Two protons and five neutrons in the 0f7/2 shell with a schematic force: bounds on the lowest I = 5/2, T = 3/2 level

Two protons and five neutrons occupy one j = 7/2 orbit, a finite basis of 16 states. In MeV,
H = 3 n₀ − 2 n₁ + 3 n₂ − 3 n₃ + 2 n₄ + 3 n₅ − n₆ + n₇,
where n_J counts the pairs of angular momentum J = 0, …, 7 (isospin 1 for even J, 0 for odd). Bound E, the lowest of the eleven levels with total spin I = 5/2 and isospin T = 3/2.

Bounds are rounded outwards (lower ones down, upper ones up), and the certificate's collected terms down. Gaps and percentages come from the printed numbers.

⟨H⟩ depends only on the mean n_J ≥ 0, so minimizing it under any conditions that every state obeys bounds E from below. There are 7·6/2 = 21 pairs, so E ≥ 21·(−3) = −63. Written as a sum over pairs, T² fixes Y = n₀ + n₂ + n₄ + n₆ at T(T + 1)/2 + 3·7·5/8 = 15. Likewise I² fixes X = 2 n₁ + 6 n₂ + 12 n₃ + 20 n₄ + 30 n₅ + 42 n₆ + 56 n₇ at I(I + 1) + 7·5·j(j + 1) = 35/4 + 2205/4 = 560. These sum rules give −19.48, at n₀ = 71/21, n₃ = 6 and n₆ = 244/21.

The square of the rank-k multipole operator (k = 2, …, 7) can't be negative. Recoupled into pairs, it is G_k = 7 + 2 Σ R_k(J) n_J ≥ 0, with R_k(J) = −8(−1)^J{7/2 7/2 J; 7/2 7/2 k} (a 6j symbol). The isovector one (k ≥ 1) is G′_k = 21 + 2 (Σ_(J even) − 3 Σ_(J odd)) R_k(J) n_J ≥ 0. The SO(5) quasi-spin Casimir gives n₀ = [(7 − v)(15 − v)/4 + t(t + 1) − 15/4]/8 at seniority v and reduced isospin t. State counting allows (v, t) = (3, 3/2), (3, 1/2), (5, 3/2) and (5, 1/2), with n₀ = 3/2, 9/8, 5/8 and 1/4, so 1/4 ≤ n₀ ≤ 3/2.

Of these 15 inequalities the minimum violates four. Each step imposes the violated one that raises the bound most. Bounds come from the unrounded minima.
1. G₃ = 7 − (462 n₀ + 286 n₁ + 22 n₂ − 186 n₃ − 202 n₄ + 6 n₅ + 238 n₆ − 98 n₇)/231 is −6.90 there. Imposing G₃ ≥ 0 gives E ≥ −17.25, at n₀ ≈ 0.03151, n₂ ≈ 3.908, n₃ = 6 and n₆ ≈ 11.061. In its place, n₀ ≤ 3/2 would give −18.89, G₅ (which was −2.8) would give −19.05 and G′₃ (which was −12) would give −19.39.
2. G₄ = 7 + (1386 n₀ + 506 n₁ − 462 n₂ − 606 n₃ + 154 n₄ + 618 n₅ − 462 n₆ + 98 n₇)/693 is −8.16 there. Imposing G₄ ≥ 0 gives E ≥ −16.05, at n₀ ≈ 1.15, n₁ ≈ 1.16, n₃ ≈ 4.84, n₄ ≈ 3.73 and n₆ ≈ 10.12. In its place, G′₃ (which was −5.3) would give −16.70, G′₆ (which was −0.65) would give −17.20 and n₀ ≥ 1/4 would give −17.21.
3. G₅ = 7 − (6006 n₀ + 286 n₁ − 3146 n₂ + 78 n₃ + 2678 n₄ − 2178 n₅ + 742 n₆ − 98 n₇)/3003 is −1.36 there. Imposing G₅ ≥ 0 gives E ≥ −15.34, at n₀ ≈ 0.365, n₁ ≈ 2.17, n₂ ≈ 0.310, n₃ ≈ 3.83, n₄ ≈ 4.26 and n₆ ≈ 10.06.
Now all 15 hold. For a certificate, subtract the conditions with rounded multipliers, collect terms, and give all 21 pairs the lowest coefficient:
H ≥ H − 0.4742 G₃ − 0.7496 G₄ − 0.5174 G₅ − 5.235 (Y − 15) + 0.08019 (X − 560)
≥ 21.4302 − 1.7510 n₀ − 1.7506 n₁ − 1.7511 n₂ − 1.7507 n₃ − 1.7511 n₄ + 4.3742 n₅ − 1.7509 n₆ + 5.1665 n₇
≥ 21.4302 − 21·1.7511 ≥ −15.35. The unrounded certificate, which isn't printed, proves the stronger −15.34.
Leaving out one group at a time, the linear program falls to −18.51 without the odd-rank G_k and to −16.65 without the even-rank G_k, and can spare seniority or the G′_k.

Trial states in this sector bound E from above. One of greatest G₂, with n_J ≈ 1.27, 0.83, 4.20, 1.24, 3.76, 0.73, 5.76, 3.20, gives E ≤ 18.21. The best I = 5/2, T = 3/2 vector in 117 determinants (80 ms), with n_J ≈ 0.48, 0.92, 2.25, 2.49, 4.73, 1.59, 7.54, 1.00, gives E ≤ 6.60. The best vector's excess of 21.95 MeV over −15.35 comes from the certificate's terms (multiplier times value in the unrounded state), led by 6.1253·1.59 for n₅ (44%), 6.9176·0.998 for n₇ (31%), 0.7496·2.54 for G₄ (9%), 0.5174·3.36 for G₅ (8%) and 0.4742·3.44 for G₃ (7%). The other 1% is rounding.

For O of the form a†a†a† (T1) or a†a†a (T2), the three-body terms of O†O + OO† ≥ 0 cancel, which leaves 37 matrix conditions on the n_J, of size ≤ 8. Step 3 violates 17, above all T2 at rank 3/2 and isospin 1/2. That one implies −11 n₀ − 82 n₁ + 63 n₂ + 23 n₃ + 23 n₄ + 149 n₅ − 32 n₆ − 19 n₇ ≥ 0, where step 3 has −298, and this cut alone gives −10.34. With all 37, a minimum (uncertified) has n_J ≈ 0.30, 1.68, 1.51, 2.71, 4.36, 1.28, 8.83, 0.33.
conditions | E ≥ | gap | time
sum rules | −19.48 | 283% | <1 ms
linear program | −15.34 | 238% | 2 ms
+ T1 | −5.74 | 134% | 20 ms
+ T2 | −2.02 | 93% | 50 ms
Gaps to the upper bound are shares of the 9.22 MeV of binding below 15.82, the mean energy of all T = 3/2 states. So −2.02 ≤ E ≤ 6.60 MeV, with the lower bound from the T2 row, whose own certificate isn't printed.

Nearby spins have these numbers of levels, two lower bounds and upper bound.
I | levels | linear program | + T1, T2 | E ≤
1/2 | 4 | −14.70 | −2.37 | 10.58
3/2 | 9 | −14.94 | −2.29 | 1.38
5/2 | 11 | −15.34 | −2.02 | 6.60
7/2 | 13 | −15.61 | −1.65 | 5.95
9/2 | 14 | −15.41 | −1.17 | 7.97
11/2 | 14 | −15.10 | −0.58 | 3.47
13/2 | 12 | −14.62 | 0.11 | 6.02
15/2 | 11 | −14.08 | 0.91 | 6.68
The lowest T = 3/2 level lies at or below 1.38. Run on all 14 possible spins, listed or not, the linear program excludes none. Adding T1 and T2 leaves I ≤ 15/2, the least bound among the rest being 1.82 at I = 17/2.